# Decoupling the two spins with squares of Cholesky vectors: one C–N σ bond and three lone pairs of [Cl···CH₃···N=CH₂]⁻ with C1 2.19 Å from Cl and 1.88 Å from N

The reacting complex [Cl···CH₃···N=CH₂]⁻, with C1 2.19 Å from Cl and 1.88 Å from N, in a straight line. Its heavy atoms lie in the xy plane. We keep 8 electrons in 5 localized RHF/6-31G orbitals, and freeze the other 34. Filled in the mean field: 1 = σ(C1–N), 2 = p(Cl), 3 = pz(Cl), 4 = p′(Cl). Empty: 5 = σ*(C1–N). The exchange integrals (pq|pq) listed below are rounded up, to keep the repulsion positive.

H = Σ h_pq E_pq + ½ Σ (pq|rs) (E_pq E_rs − δ_qr E_ps), where E_pq = a†_p↑ a_q↑ + a†_p↓ a_q↓. It is defined by these rounded integrals, in units of 10 millihartree, with h_pq = h_qp and (pq|rs) = (qp|rs) = (rs|pq). Any others are zero.
h11 = −192, h22 = −275, h33 = −273, h44 = −273, h55 = −177, h12 = −6, h15 = −13, h25 = 20
(11|11) = 62, (11|22) = 18, (11|33) = 15, (11|44) = 15, (11|55) = 46, (22|22) = 49, (22|33) = 44, (22|44) = 44, (22|55) = 28, (33|33) = 51, (33|44) = 45, (33|55) = 24, (44|44) = 51, (44|55) = 24, (55|55) = 53
(12|12) = 1, (15|15) = 12, (23|23) = 3, (24|24) = 3, (25|25) = 5, (34|34) = 3, (35|35) = 1, (45|45) = 1
(11|12) = −1, (11|15) = −11, (11|25) = 7, (22|15) = 5, (22|25) = −6, (33|15) = 4, (33|25) = −6, (44|15) = 4, (44|25) = −6, (55|12) = 2, (55|15) = 5, (55|25) = 7
(12|15) = 2, (12|25) = 1, (15|25) = 1, (23|35) = −1, (24|45) = −1

Proved bounds are rounded outwards, and the gaps between them come from the printed numbers. Means, estimates and other approximate numbers below are rounded one at a time, so a list of them can miss its exact total in the last digit, and one that shows as zero may just be small. The bounds and gains that are used to compare choices come from unrounded coefficients, so a proof with rounded ones can differ from them. Choices that are combined are tuned again together, so their gains do not simply add.

The aim is to bound the lowest energy E of 8 electrons from below. Every level has a state with four electrons of each spin. One spin then has 5 states, against 25 for both together. So the plan is to pay for the repulsion between opposite spins with squares, and to solve what is left for each spin exactly.

## A trial state

H is small enough to diagonalize numerically, so we use the ground state and its energy to choose a short trial state, allowing up to seven configurations and 26 determinants in all. For an upper bound, mix these configurations, where |2↑22↓⟩ means a†_1↑ a†_1↓ a†_2↑ a†_3↑ a†_3↓ a†_4↑ a†_4↓ a†_5↓ acting on the vacuum, and so on:
φ1 = |22220⟩
φ2 = |02222⟩
φ3 = |2↑22↓⟩ − |2↓22↑⟩
φ4 = |↑222↓⟩ − |↓222↑⟩
The determinant |22220⟩ has the energy −2·192 − 2·275 − 2·273 − 2·273 + 62 + 49 + 51 + 51 + 4·18 + 4·15 + 4·15 + 4·44 + 4·44 + 4·45 − 2·1 − 2·3 − 2·3 − 2·3 = −1109. By the Slater–Condon rules, the lower triangle of ⟨φi|H + 1109|φj⟩ is
φ1: 0
φ2: 12, 121
φ3: 8, −4, 102
φ4: 2, 34, 14, 122
Take ψ = 50 φ1 − 5 φ2 − 4 φ3 + φ4. Then ⟨ψ|H + 1109|ψ⟩ = −4833 and ⟨ψ|ψ⟩ = 2559, so E ≤ −1109 − 4833/2559 ≤ −1110.88.

## The repulsion between the spins

For one spin, let δn1 be the occupation of orbital 1 less its value in φ1, let T12 = a†_1 a_2 + a†_2 a_1, and so on, and let X_pq be δn_p for p = q and T_pq for p < q. Then
H = −575 + H↑ + H↓ + C, with C = Σ (pq|rs) X_pq↑ X_rs↓.
Here H↑ has all the terms that act only on up electrons, along with the mean field of the down electrons in φ1, and likewise H↓. Eliminate δn5, since the δn add up to zero, and factorize C by Cholesky's method, each time taking the largest remaining diagonal element among the T that excite φ1. With the vectors rounded, and their weights lowered to keep the rest positive,
C = 11.9 L1↑ L1↓ + 4.8 L2↑ L2↓ + 0.9 L3↑ L3↓ + 0.9 L4↑ L4↓ + C′
L1 = T15 − 1.33 δn1 − 0.08 δn3 − 0.08 δn4 + 0.17 T12 + 0.08 T25
L2 = T25 + 0.26 δn1 − 2.64 δn2 − 2.62 δn3 − 2.62 δn4 + 0.17 T12 + 0.01 T15
L3 = T35 − T23
L4 = T45 − T24
Exact elimination shows that the matrix of C′ is positive too, so C′ is a sum of more such terms.

## The plain squares

The square (L↑ + L↓)² shows that L↑ L↓ ≥ −½ L↑² − ½ L↓². Using this for every term cancels the repulsion within each spin too, and leaves each spin the one-electron operator
F = −276.5 − 9.5 δn1 + 4.5 δn2 + 8 δn3 + 8 δn4 + 31 δn5 − 8 T12 − 6.5 T15 − 2.5 T25
Its lowest eigenvalue, rounded down and checked in exact arithmetic, gives Onsager's bound, E ≥ −575 − 2·277.58 = −1130.16, which is about 19.28 below the upper bound. In φ1, each T_ia from a filled to an empty orbital has ⟨T_ia²⟩ = 1, so these squares have the mean Σ (ia|ia) = 12 + 5 + 1 + 1 = 19.

## Squares that nearly vanish

Let A be the anti-Hermitian partner of L, with a†_i a_a − a†_a a_i in place of each such T_ia, and no other terms. Then L + A annihilates φ1. For any w > 0 and any y,
w |L↑ + y A↑ + L↓/4w|² = ½ L↑ L↓ + w |L↑ + y A↑|² + L↓²/16w,
where |B|² = B†B, and the same square with the spins exchanged pays for the other half. The plain square has w = ¼ and y = 0. With y near 1, a larger w lowers φ1 less, but lowers the state that L excites more. Suppose that L has the weight K, and that the state excited by its first T lies Δ above φ1 in F. If nothing else mattered, the best values would be w = √(Δ² + K²)/4K and y = Δ/√(Δ² + K²), and would raise the bound by K + Δ − √(Δ² + K²).

That estimate takes each vector alone, and ignores all other states and terms. The last column is what each really adds to those above it, with every w and y tuned (computed, not proved).

| vector | K | Δ | estimated w | estimated gain | computed gain |
| --- | --- | --- | --- | --- | --- |
| L1 | 11.9 | 40.5 | 0.9 | 10.19 | 11.02 |
| L2 | 4.8 | 26.5 | 1.4 | 4.37 | 3.92 |
| L3 | 0.9 | 23 | 6.4 | 0.88 | 0.64 |
| L4 | 0.9 | 23 | 6.4 | 0.88 | 0.62 |

Treat L1, L2, L3 and L4, and keep the plain squares for the rest. Each spin is then left with the matrix F − Σ K (w |L + y A|² + L²/16w − ½ L²). Rounding can spoil the best w and y, so for a proof we tune them three times, with different safety margins, and keep the best rounded set.
Tuning gives (w, y) = (0.57, 1.07) for L1, (w, y) = (0.44, 0.7) for L2, (w, y) = (1.67, 0.91) for L3 and (w, y) = (1.67, 0.91) for L4. With one spin's occupations written in a row, the diagonal elements of its matrix are then about
11110: −269.5, 11101: −262.4, 11011: −262.4, 10111: −259.5, 01111: −264.3
Its lowest eigenvector has a weight of about 1.00 on the mean field, and its lowest eigenvalue is at least −269.53. So E ≥ −575 − 2·269.53 = −1114.06.

The lower bound is at most 3.18 below the upper bound. Evaluating each nonnegative part in ψ shows where that slack lies.

| part | slack |
| --- | --- |
| the squares for L1 | 1.38 |
| the squares for L2 | 1.02 |
| the squares for L3 | 0.06 |
| the squares for L4 | 0.06 |
| the plain squares for the rest of C | 0.46 |
| each spin's matrix, above its lowest eigenvalue | 0.19 |
| rounding of the total and of the rows above | 0.01 |

We also tried measuring each X in the squares from a new centre, found by a numerical search. A proof with the new centres raises the bound by only about 0.40, so keep the simpler one.

## Result

So −1114.06 ≤ E ≤ −1110.88 is proved for this Hamiltonian. The window is 3.18 wide (about 32 millihartree), against the 1.88 by which the upper bound lies below the mean-field determinant. Diagonalizing in floating point gives E ≈ −1110.94, which isn't part of the proof.

# The same method for one C–N σ bond and three lone pairs of [Cl···CH₃···N=CH₂]⁻ with C1 2.47 Å from Cl and 1.70 Å from N

The reacting complex [Cl···CH₃···N=CH₂]⁻, with C1 2.47 Å from Cl and 1.70 Å from N, in a straight line. Its heavy atoms lie in the xy plane. We keep 8 electrons in 5 localized RHF/6-31G orbitals, and freeze the other 34. Filled in the mean field: 1 = σ(C1–N), 2 = p(Cl), 3 = pz(Cl), 4 = p′(Cl). Empty: 5 = σ*(C1–N). The exchange integrals (pq|pq) listed below are rounded up, to keep the repulsion positive.

H = Σ h_pq E_pq + ½ Σ (pq|rs) (E_pq E_rs − δ_qr E_ps), where E_pq = a†_p↑ a_q↑ + a†_p↓ a_q↓. It is defined by these rounded integrals, in units of 10 millihartree, with h_pq = h_qp and (pq|rs) = (qp|rs) = (rs|pq). Any others are zero.
h11 = −205, h22 = −272, h33 = −269, h44 = −269, h55 = −158, h12 = −4, h15 = −10, h25 = 13
(11|11) = 65, (11|22) = 16, (11|33) = 15, (11|44) = 15, (11|55) = 55, (22|22) = 50, (22|33) = 45, (22|44) = 45, (22|55) = 22, (33|33) = 50, (33|44) = 45, (33|55) = 19, (44|44) = 50, (44|55) = 19, (55|55) = 58
(12|12) = 1, (15|15) = 16, (23|23) = 3, (24|24) = 3, (25|25) = 2, (34|34) = 3
(11|12) = −1, (11|15) = −9, (11|25) = 5, (22|15) = 3, (22|25) = −5, (33|15) = 3, (33|25) = −4, (44|15) = 3, (44|25) = −4, (55|15) = 2, (55|25) = 5
(12|15) = 2

The aim is to bound the lowest energy E of 8 electrons from below. Every level has a state with four electrons of each spin. One spin then has 5 states, against 25 for both together.

## A trial state

H is small enough to diagonalize numerically, so we use the ground state and its energy to choose a short trial state, allowing up to seven configurations and 26 determinants in all. For an upper bound, mix these configurations, where |↑222↓⟩ means a†_1↑ a†_2↑ a†_2↓ a†_3↑ a†_3↓ a†_4↑ a†_4↓ a†_5↓ acting on the vacuum, and so on:
φ1 = |22220⟩
φ2 = |02222⟩
φ3 = |↑222↓⟩ − |↓222↑⟩
The determinant |22220⟩ has the energy −2·205 − 2·272 − 2·269 − 2·269 + 65 + 50 + 50 + 50 + 4·16 + 4·15 + 4·15 + 4·45 + 4·45 + 4·45 − 2·1 − 2·3 − 2·3 − 2·3 = −1111. By the Slater–Condon rules, the lower triangle of ⟨φi|H + 1111|φj⟩ is
φ1: 0
φ2: 16, 141
φ3: −2, 20, 160
Take ψ = 50 φ1 − 6 φ2 + φ3. Then ⟨ψ|H + 1111|ψ⟩ = −4804 and ⟨ψ|ψ⟩ = 2538, so E ≤ −1111 − 4804/2538 ≤ −1112.89.

## The repulsion between the spins

For one spin, let δn1 be the occupation of orbital 1 less its value in φ1, let T12 = a†_1 a_2 + a†_2 a_1, and so on, and let X_pq be δn_p for p = q and T_pq for p < q. Then
H = −577 + H↑ + H↓ + C, with C = Σ (pq|rs) X_pq↑ X_rs↓.
Eliminate δn5, since the δn add up to zero, and factorize C by Cholesky's method, each time taking the largest remaining diagonal element among the T that excite φ1. With the vectors rounded, and their weights lowered to keep the rest positive,
C = 15.9 L1↑ L1↓ + 1.9 L2↑ L2↓ + C′
L1 = T15 − 0.69 δn1 + 0.06 δn2 + 0.06 δn3 + 0.06 δn4 + 0.13 T12
L2 = T25 − 5 δn2 − 4.5 δn3 − 4.5 δn4
Exact elimination shows that the matrix of C′ is positive too, so C′ is a sum of more such terms.

## The plain squares

The square (L↑ + L↓)² shows that L↑ L↓ ≥ −½ L↑² − ½ L↓². Using this for every term cancels the repulsion within each spin too, and leaves each spin the one-electron operator
F = −276 − 24 δn1 + 10.5 δn2 + 13 δn3 + 13 δn4 + 34 δn5 − 5.5 T12 − 6.5 T15 − 4 T25
Its lowest eigenvalue, rounded down and checked in exact arithmetic, gives Onsager's bound, E ≥ −577 − 2·277.2 = −1131.4, which is about 18.51 below the upper bound. In φ1, each T_ia from a filled to an empty orbital has ⟨T_ia²⟩ = 1, so these squares have the mean Σ (ia|ia) = 16 + 2 = 18.

## Squares that nearly vanish

The last column is what each really adds to those above it, with every w and y tuned (computed, not proved).

| vector | K | Δ | estimated w | estimated gain | computed gain |
| --- | --- | --- | --- | --- | --- |
| L1 | 15.9 | 58 | 0.9 | 13.76 | 13.20 |
| L2 | 1.9 | 23.5 | 3.1 | 1.82 | 3.07 |

Treat L1 and L2, and keep the plain squares for the rest.
Tuning gives (w, y) = (0.69, 1.05) for L1 and (w, y) = (0.57, 1.02) for L2. With one spin's occupations written in a row, the diagonal elements of its matrix are then about
11110: −268.8, 11101: −261.9, 11011: −261.9, 10111: −264.8, 01111: −259.8
Its lowest eigenvector has a weight of about 0.98 on the mean field, and its lowest eigenvalue is at least −269.08. So E ≥ −577 − 2·269.08 = −1115.16.

The lower bound is at most 2.27 below the upper bound.

| part | slack |
| --- | --- |
| the squares for L1 | 0.76 |
| the squares for L2 | 0.41 |
| the plain squares for the rest of C | 0.34 |
| each spin's matrix, above its lowest eigenvalue | 0.76 |

## Recentring

Each spin can now move away from the mean field without paying for the repulsion between the two spins' displacements. To make it pay, measure each X from a new centre x. Then
C = Σ (pq|rs) [(X↑ − x)_pq (X↓ − x)_rs + x_pq (X↑ + X↓ − x)_rs].
Treat the first term as before, with the same A, and give each spin its own linear term and half of the constant. The best centres are the means of the X in the lowest state, or mixture of states, that results.

In the present eigenvector, the largest means are about 0.02 for δn5, 0.19 for T15 and 0.25 for T25. A numerical search leads to the centres −0.02 for δn1, −0.01 for δn2, 0.03 for δn5, 0.03 for T12, 0.03 for T15 and 0.05 for T25.
Tuning gives (w, y) = (0.84, 0.95) for L1 and (w, y) = (0.53, 1.11) for L2. With one spin's occupations written in a row, the diagonal elements of its matrix are then about
11110: −268.6, 11101: −258.5, 11011: −258.5, 10111: −261.2, 01111: −263.7
Its lowest eigenvector has a weight of about 0.99 on the mean field, and its lowest eigenvalue is at least −268.64. So E ≥ −577 − 2·268.64 = −1114.28.

The lower bound is at most 1.39 below the upper bound.

| part | slack |
| --- | --- |
| the squares for L1 | 0.38 |
| the squares for L2 | 0.51 |
| the plain squares for the rest of C | 0.35 |
| each spin's matrix, above its lowest eigenvalue | 0.15 |

## Result

So −1114.28 ≤ E ≤ −1112.89 is proved for this Hamiltonian. The window is 1.39 wide (about 14 millihartree), against the 1.89 by which the upper bound lies below the mean-field determinant. Diagonalizing in floating point gives E ≈ −1112.93, which isn't part of the proof.

# The same method for one C–N σ bond and three lone pairs of [Cl···CH₃···N=CH₂]⁻ with C1 3.96 Å from Cl and 1.51 Å from N

The reacting complex [Cl···CH₃···N=CH₂]⁻, with C1 3.96 Å from Cl and 1.51 Å from N, in a straight line. Its heavy atoms lie in the xy plane. We keep 8 electrons in 5 localized RHF/6-31G orbitals, and freeze the other 34. Filled in the mean field: 1 = σ(C1–N), 2 = p(Cl), 3 = pz(Cl), 4 = p′(Cl). Empty: 5 = σ*(C1–N). The exchange integrals (pq|pq) listed below are rounded up, to keep the repulsion positive.

H = Σ h_pq E_pq + ½ Σ (pq|rs) (E_pq E_rs − δ_qr E_ps), where E_pq = a†_p↑ a_q↑ + a†_p↓ a_q↓. It is defined by these rounded integrals, in units of 10 millihartree, with h_pq = h_qp and (pq|rs) = (qp|rs) = (rs|pq). Any others are zero.
h11 = −205, h22 = −258, h33 = −258, h44 = −258, h55 = −119, h15 = −1, h25 = 3
(11|11) = 71, (11|22) = 11, (11|33) = 11, (11|44) = 11, (11|55) = 64, (22|22) = 50, (22|33) = 44, (22|44) = 44, (22|55) = 12, (33|33) = 50, (33|44) = 44, (33|55) = 12, (44|44) = 50, (44|55) = 12, (55|55) = 64
(15|15) = 17, (23|23) = 3, (24|24) = 3, (25|25) = 1, (34|34) = 3
(11|15) = −6, (11|25) = 1, (22|15) = 1, (22|25) = −1, (33|15) = 1, (33|25) = −1, (44|15) = 1, (44|25) = −1, (55|15) = −2, (55|25) = 1

The aim is to bound the lowest energy E of 8 electrons from below. Every level has a state with four electrons of each spin. One spin then has 5 states, against 25 for both together.

## A trial state

H is small enough to diagonalize numerically, so we use the ground state and its energy to choose a short trial state, allowing up to seven configurations and 26 determinants in all. For an upper bound, mix these configurations, where |22220⟩ means a†_1↑ a†_1↓ a†_2↑ a†_2↓ a†_3↑ a†_3↓ a†_4↑ a†_4↓ acting on the vacuum, and so on:
φ1 = |22220⟩
φ2 = |02222⟩
The determinant |22220⟩ has the energy −2·205 − 2·258 − 2·258 − 2·258 + 71 + 50 + 50 + 50 + 4·11 + 4·11 + 4·11 + 4·44 + 4·44 + 4·44 − 2·3 − 2·3 − 2·3 = −1095. By the Slater–Condon rules, the lower triangle of ⟨φi|H + 1095|φj⟩ is
φ1: 0
φ2: 17, 175
Take ψ = 10 φ1 − φ2. Then ⟨ψ|H + 1095|ψ⟩ = −165 and ⟨ψ|ψ⟩ = 101, so E ≤ −1095 − 165/101 ≤ −1096.63.

## The repulsion between the spins

For one spin, let δn1 be the occupation of orbital 1 less its value in φ1, let T12 = a†_1 a_2 + a†_2 a_1, and so on, and let X_pq be δn_p for p = q and T_pq for p < q. Then
H = −551 + H↑ + H↓ + C, with C = Σ (pq|rs) X_pq↑ X_rs↓.
Eliminate δn5, since the δn add up to zero, and factorize C by Cholesky's method, each time taking the largest remaining diagonal element among the T that excite φ1. With the vectors rounded, and their weights lowered to keep the rest positive,
C = 16.9 L1↑ L1↓ + 0.9 L2↑ L2↓ + C′
L1 = T15 − 0.24 δn1 + 0.18 δn2 + 0.18 δn3 + 0.18 δn4
L2 = T25 − 2 δn2 − 2 δn3 − 2 δn4
Exact elimination shows that the matrix of C′ is positive too, so C′ is a sum of more such terms.

## The plain squares

The square (L↑ + L↓)² shows that L↑ L↓ ≥ −½ L↑² − ½ L↓². Using this for every term cancels the repulsion within each spin too, and leaves each spin the one-electron operator
F = −281 − 41 δn1 + 11.5 δn2 + 12 δn3 + 12 δn4 + 40 δn5 − 3 T15 − T25
Its lowest eigenvalue, rounded down and checked in exact arithmetic, gives Onsager's bound, E ≥ −551 − 2·281.15 = −1113.3, which is about 16.67 below the upper bound. In φ1, each T_ia from a filled to an empty orbital has ⟨T_ia²⟩ = 1, so these squares have the mean Σ (ia|ia) = 17 + 1 = 18.

## Squares that nearly vanish

The last column is what each really adds to those above it, with every w and y tuned (computed, not proved).

| vector | K | Δ | estimated w | estimated gain | computed gain |
| --- | --- | --- | --- | --- | --- |
| L1 | 16.9 | 81 | 1.2 | 15.16 | 14.78 |
| L2 | 0.9 | 28.5 | 7.9 | 0.89 | 0.94 |

Treat L1 and L2, and keep the plain squares for the rest.
Tuning gives (w, y) = (1.04, 1) for L1 and (w, y) = (3, 1.02) for L2. With one spin's occupations written in a row, the diagonal elements of its matrix are then about
11110: −273.1, 11101: −262.4, 11011: −262.4, 10111: −272.5, 01111: −263.5
Its lowest eigenvector has a weight of about 0.98 on the mean field, and its lowest eigenvalue is at least −273.29. So E ≥ −551 − 2·273.29 = −1097.58.

The lower bound is at most 0.95 below the upper bound.

| part | slack |
| --- | --- |
| the squares for L1 | 0.11 |
| the squares for L2 | 0.04 |
| the plain squares for the rest of C | 0.30 |
| each spin's matrix, above its lowest eigenvalue | 0.50 |

## Recentring

Each spin can now move away from the mean field without paying for the repulsion between the two spins' displacements. To make it pay, measure each X from a new centre x.

In the present eigenvector, the largest means are about 0.02 for δn5, 0.24 for T15 and 0.07 for T25. A numerical search leads to the centres −0.01 for δn1, 0.01 for δn5, 0.02 for T15 and 0.01 for T25.
Tuning gives (w, y) = (1.22, 0.97) for L1 and (w, y) = (3, 1.01) for L2. With one spin's occupations written in a row, the diagonal elements of its matrix are then about
11110: −273.0, 11101: −262.6, 11011: −262.6, 10111: −272.6, 01111: −272.8
Its lowest eigenvector has a weight of about 0.99 on the mean field, and its lowest eigenvalue is at least −273.03. So E ≥ −551 − 2·273.03 = −1097.06.

The lower bound is at most 0.43 below the upper bound.

| part | slack |
| --- | --- |
| the squares for L1 | 0.06 |
| the squares for L2 | 0.04 |
| the plain squares for the rest of C | 0.30 |
| each spin's matrix, above its lowest eigenvalue | 0.03 |

## Result

So −1097.06 ≤ E ≤ −1096.63 is proved for this Hamiltonian. The window is 0.43 wide (about 4.3 millihartree), against the 1.63 by which the upper bound lies below the mean-field determinant. Diagonalizing in floating point gives E ≈ −1096.67, which isn't part of the proof.